Closed-walk bounds for the Γ-matrix Kitaev model on the columnar dimer square lattice, K = (3, 2, 1)

Spins 3/2, each with five anticommuting Hermitian matrices Γ that square to 1, sit on the infinite columnar dimer square lattice. Its 2D cell has two sites (A1, A2), and A2(−1,0) is A2 shifted by (−1,0) cells. Each cell's four bonds form three symmetry classes:
class 1, K₁ = 3: A1–A2 (making dimers)
class 2, K₂ = 2: A1–A2(−1,0) (making dimers)
class 3, K₃ = 1: A1–A1(0,1), A2–A2(0,1) (making chains)
A site uses a different Γ for each of its bonds in H = Σ K ΓᵢΓⱼ. Bound the ground-state energy per site, e, without assuming a flux sector.

Bounds are rounded outwards (lower ones down, upper ones up), and any percentage after “over” down. Gaps come from the printed bounds.

Kitaev's mapping turns H into free Majorana fermions with conserved bond signs uᵢⱼ = −uⱼᵢ = ±1. For the best signs, e = −⟨|ε|⟩/2, averaged over the eigenvalues ε of Mᵢⱼ = iKuᵢⱼ. Row sums show |ε| ≤ 7. The moments μₙ = ⟨εⁿ⟩ count closed walks, and odd loops cancel against their reverses. Let w₁, w₂, w₃, w₄, w₅ be the mean product of iu around these loops, from −1 (π flux) to 1:
w₁: A1–A2–A2(0,1)–A1(0,1), one square a cell
w₂: A1–A1(0,1)–A2(−1,1)–A2(−1,0), one square a cell
w₃: A1–A2–A2(0,1)–A1(0,1)–A2(−1,1)–A2(−1,0), two hexagons a cell
w₄: A1–A2–A2(0,1)–A2(0,2)–A1(0,2)–A1(0,1), one hexagon a cell
w₅: A1–A1(0,1)–A1(0,2)–A2(−1,2)–A2(−1,1)–A2(−1,0), one hexagon a cell
With ΣK² = 15 at A1,
  μ₂ = 15
  μ₄ = 351 + 36w₁ + 16w₂
  μ₆ = 9555 + 2160w₁ + 1200w₂ + 432w₃ + 54w₄ + 24w₅
  μ₈ = 281347 + 100800w₁ + 62560w₂ + 36288w₃ + 5544w₄ + 2624w₅ + 9032v
where −1 ≤ v ≤ 1 averages the 18 further loops a cell that 8 steps can trace.

Cauchy–Schwarz gives e ≥ −√μ₂/2 ≥ −1.9365. An even polynomial that touches t = |ε| from above at 3 and 5 uses more:
  17775 + 3811t² − 83t⁴ + t⁶ − 15360t = (t − 3)²(t − 5)²(79 + 16t + t²) ≥ 0.
Averaging gives 15360⟨|ε|⟩ ≤ 55362 − 828w₁ − 128w₂ + 432w₃ + 54w₄ + 24w₅, which is at most 56828, at w₁ = −1, w₂ = −1, w₃ = 1, w₄ = 1 and w₅ = 1. So e ≥ −14207/7680 > −1.8499.

For a trial sector, take u = 1 along each bond as listed, but −1 on A2–A2(0,1), repeated in every cell. Then w₁ = −1, w₂ = −1, w₃ = 1, w₄ = 1 and w₅ = 1, and this sector has μ₄ = 299 and μ₆ = 6705. Hölder's inequality gives e ≤ −√(μ₂³/μ₄)/2 ≤ −1.6798, and polynomials under |ε| of degree 8, 12 and 60 give −1.7982, −1.8240 and −1.8360. An uncertified band sum is −1.8361.

Any even polynomial above |ε| on [0, 7] bounds e from below once every loop is given its worst flux. A linear program picks one of each degree, and Sturm's theorem checks it. The last two columns describe the uncertified optimum, and like the gap they use the loop relations.
degree | loop types | e ≥ | with loop relations | relative gap to −1.8360 | touches at t | w₁, w₂, w₃, w₄
2 | 0 | −1.9365 | −1.9365 | 5.5% | 3.9 | –
4 | 2 | −1.8934 | −1.8934 | 3.1% | 3.6, 7.0 | −1, −1
6 | 5 | −1.8471 | −1.8469 | 0.59% | 2.5, 4.9 | −1, −1, 1, 1
8 | 13 | −1.8471 | −1.8440 | 0.44% | 2.4, 4.8, 7.0 | −1, −1, 1, 1
10 | 45 | −1.8471 | −1.8386 | 0.14% | 2.1, 4.0, 5.1 | −0.99, −0.99, 1, 1
12 | 173 | −1.8471 | −1.8381 | 0.11% | 2.0, 3.7, 5.0, 7.0 | −1, −1, 1, 1
Loops of types 1 and 2 merge into one of type 3, whose sign is their product. That relation requires −w₁ + w₂ + w₃ ≤ 1. Without the relations, the optimum at degree 6 has w₁ = −1, w₂ = −0.82 and w₃ = 1, which makes the left side 1.18.

The best lower bound is the table's entry for degree 12 with loop relations, from a separate polynomial that isn't printed. So −1.8381 ≤ e ≤ −1.8360. At degree 12 with the loop relations, w₁ ≥ −0.95 would force e ≥ −1.8357, so over 97% of those squares have π flux; and w₂ ≥ −0.9 would force e ≥ −1.8359, so over 95% of those squares have π flux; and w₃ ≤ 0.9 would force e ≥ −1.8359, so over 95% of those hexagons have zero flux. Only w₁, w₂ and w₃ were tested in this way.